Weighted Anderson clusters for a spin-(½, 1) Heisenberg strip with two sites, one triangle and one square per cell

Each cell n ∈ ℤ has spins aₙ and bₙ of lengths ½ and 1 (ħ = 1), and

H = Σₙ [aₙ·bₙ + bₙ·aₙ₊₂ + aₙ·aₙ₊₁ + bₙ·bₙ₊₂].

Bound the ground-state energy per cell, e, by sharing each coupling among its copies in a finite cluster, equally and then optimally.

Gaps come from the printed, rounded bounds.

If the translates of K add up to H, then e is at least K's lowest level. All bounds are verified and rounded outwards. On the consecutive sites b₁, a₂, b₂, a₃, b₃ (written b₁…b₃), equal shares give

K = (1/2) (a₂·b₂ + a₃·b₃) + b₁·a₃ + a₂·a₃ + b₁·b₃.

The sectors of K begin at −2.718 for total spin 0 (4 multiplets), −3.0215 for 1 (9), −2.083 for 2 (8), −0.430 for 3 (4) and 2.25 for 4 (1). So e ≥ −3.022.

The lowest multiplet has ⟨a₂·b₂⟩ = −0.67 and ⟨a₃·b₃⟩ = 0.39. To first order, moving part of a positive coupling to a copy with a higher mean raises the level. Optimizing and rounding gives

K = a₃·b₃ + b₁·a₃ + a₂·a₃ + b₁·b₃.

The sectors of K begin at −2.25 for total spin 0, −2.75 for 1, −2.25 for 2, −0.75 for 3 and 2.25 for 4. So e ≥ −2.75. These shares leave b₂ out altogether.

Matrix-product states of bond dimension χ give e ≤ −1.563 (χ = 2), −1.768 (χ = 4), −1.884 (χ = 8), −1.918 (χ = 16), −1.935 (χ = 32) and −1.941 (χ = 48). For 8 of the 12 clusters tried, picked by their results, the table has the lower bound with equal shares, that level's total spin, and the bound with optimized shares. A gap is the distance to −1.941 as a fraction of |e| ≈ 1.941.

cluster | spins | states | equal shares | total spin | gap | optimized | gap | time
b₁…b₃ | 5 | 108 | −3.022 | 1 | 56% | −2.75 | 42% | 0.03 s
a₁…b₃ | 6 | 216 | −3.018 | 3/2 | 55% | −2.5 | 29% | 0.05 s
b₁…b₄ | 7 | 648 | −2.717 | ½ | 40% | −2.5 | 29% | 0.08 s
b₁…a₅ | 8 | 1296 | −2.689 | 0 | 39% | −2.50001 | 29% | 0.2 s
a₁…a₅ | 9 | 2592 | −2.755 | ½ | 42% | −2.468 | 27% | 0.3 s
b₁…b₅ | 9 | 3888 | −2.381 | 1 | 23% | −2.149 | 11% | 0.7 s
b₁…a₆ | 10 | 7776 | −2.464 | ½ | 27% | −2.134 | 9.9% | 1 s
a₁…a₆ | 11 | 15552 | −2.533 | 0 | 30% | −2.129 | 9.7% | 3 s

So −2.129 ≤ e ≤ −1.941. The lower bound comes from the row a₁…a₆, by a separate certificate that is not printed. On a₁…a₅ optimizing gains 0.287. With the rest kept equal, reweighting aₙ·bₙ alone recovers 53% of the unrounded gain; bₙ·aₙ₊₂ alone, 22%; aₙ·aₙ₊₁ alone, 10%; bₙ·bₙ₊₂ alone, 10% (separate gains need not add up).

On a₁…a₆, the rounded shares below, listed from left to right, prove e ≥ −2.131. This cluster's −2.129 in the table above uses the shares before rounding. At the optimum, some state of the lowest level gives all copies of a term one mean. The means are uncertified.

term | copies' means at equal shares | new shares | common mean at the optimum | trial state
aₙ·bₙ | −0.79, −0.69, 0.29, 0.03, −0.65 | −0.01, 0, 0.55, 0.1, 0.36 | −0.182 | −0.153
bₙ·aₙ₊₂ | −0.62, −0.43, 0.29, −0.92 | 0.41, 0.09, 0.5, 0 | −0.172 | −0.151
aₙ·aₙ₊₁ | −0.30, −0.35, −0.35, −0.41, −0.14 | 0.04, 0.2, 0.35, 0.31, 0.1 | −0.414 | −0.391
bₙ·bₙ₊₂ | −1.37, −1.42, −1.53 | 0.49, 0.03, 0.48 | −1.360 | −1.247

Periodic rings have the uncertified energies per cell −1.8819 for 5 cells (above [−2.129, −1.941]) and −1.7897 for 6 (above).

With coupling J on bₙ·bₙ₊₂, the cluster b₁…b₃ has these rounded best shares. The upper bounds use χ ≤ 16.

J | equal-share bound | shares of aₙ·bₙ | e ≥ | e ≤
0.25 | −1.828 | 0, 1 | −1.5 | −1.419
0.5 | −2.164 | 0, 1 | −1.75 | −1.426
1.5 | −3.975 | 0, 1 | −3.75 | −2.557
2 | −4.953 | 0, 1 | −4.75 | −3.219